A stack of four layers of electrons

Fermions with the Coulomb interaction fill parallel planes, each with density 1/(πr_s²) and a neutralizing background in that plane, with no tunnelling. In Hartree units, we bound the ground-state energy per particle, ε, for d = 5, 10 and 20.

Layer | Height z | Charge | r_s | Flavours | Principal masses
1 | 0 | −1 | 10 | 4 | 2, 8
2 | d | −1 | 10 | 2 | 1
3 | 2d | −1 | 8 | 2 | 0.5
4 | 3d | −1 | 8 | 1 | 1, 2

Bounds on ε are rounded outwards (lower ones down, upper ones up). Gaps and the trial's gain come from the printed numbers.

A layer with ν flavours has kinetic energy at least t = 1/(ν m r_s²), and its Fermi sea has the exchange energy −8/(3π√ν r_s), with m the masses' geometric mean and exchange reduced by the ellipse. From above, each layer is independently a sea, a polarized sea or a crystal (a polarized determinant of Gaussians on a triangular lattice). Let x be its share of the particles.

Layer | Share x | t | Exchange | Best state | Kinetic | Potential
1 | 16/82 | 0.000625 | −0.0412 | crystal | 0.00865 | −0.10277
2 | 16/82 | 0.00500 | −0.0600 | crystal | 0.01731 | −0.09742
3 | 25/82 | 0.01562 | −0.0750 | crystal | 0.03936 | −0.11459
4 | 25/82 | 0.01105 | −0.105 | crystal | 0.02029 | −0.12178
So Σxt = 0.00923 and ε ≤ −0.0878.

From below (Onsager, Lieb–Narnhofer), smear each charge of layer i, and its background, over a ball of radius Rᵢ, and let zᵢⱼ be the layers' distances. By Newton's theorem that can only lower repulsion. The smeared energy is positive, once the self-energies 3x/(5R) are added. A sheet's potential is −2πn|z|, so unsmearing the backgrounds costs xᵢ⟨|zᵢⱼ + h − h′| − zᵢⱼ⟩/r_s,j² for each ordered pair of layers, h and h′ being heights in their balls. Within a layer that's 18xR/(35r_s²). For hollow shells 3/5 and 18/35 become 1/2 and 2/3.

d = 5 | 1 | 2 | 3 | 4
R | 8.2 | 6.9 | 6.4 | 6.9
R/r_s | 0.82 | 0.69 | 0.80 | 0.86
self-energy | 0.01428 | 0.01697 | 0.02858 | 0.02651
own background | 0.00823 | 0.00692 | 0.01568 | 0.01690
The overlap 3–4 (6.4 + 6.9 > 5) costs 0.00448, 2–3 (6.9 + 6.4 > 5) costs 0.00287, 1–2 (8.2 + 6.9 > 5) costs 0.00285, 1–3 (8.2 + 6.4 > 10) costs 0.00014 and 2–4 (6.9 + 6.9 > 10) costs 0.00007. The remaining overlap 1–4 costs less than 0.00001. So ε ≥ 0.00923 − 0.08634 − 0.04773 − 0.01042, which certifies −0.1353.

d = 10 | 1 | 2 | 3 | 4
R | 9.7 | 8.9 | 7.9 | 8.2
R/r_s | 0.97 | 0.89 | 0.99 | 1.0
self-energy | 0.01207 | 0.01315 | 0.02316 | 0.02231
own background | 0.00973 | 0.00893 | 0.01935 | 0.02009
The overlap 1–2 (9.7 + 8.9 > 10) costs 0.00066, 3–4 (7.9 + 8.2 > 10) costs 0.00055 and 2–3 (8.9 + 7.9 > 10) costs 0.00050. So ε ≥ 0.00923 − 0.07069 − 0.05810 − 0.00171, which certifies −0.1213.

d = 20 | 1 | 2 | 3 | 4
R | 10.8 | 10.8 | 8.6 | 8.6
R/r_s | 1.1 | 1.1 | 1.1 | 1.1
self-energy | 0.01084 | 0.01084 | 0.02127 | 0.02127
own background | 0.01084 | 0.01084 | 0.02107 | 0.02107
The overlap 1–2 costs less than 0.00001. So ε ≥ 0.00923 − 0.06422 − 0.06382 − 0.00001, which certifies −0.1189.

ε ≥ | d = 5 | d = 10 | d = 20
equal shells | −0.1426 (R = 5.5) | −0.1269 (R = 6.7) | −0.1246 (R = 7.5)
unequal shells | −0.1418 | −0.1263 | −0.1239
unequal balls | −0.1353 | −0.1213 | −0.1189
best gap/0.0970, the trial's gain over Σxt | 49% | 35% | 32%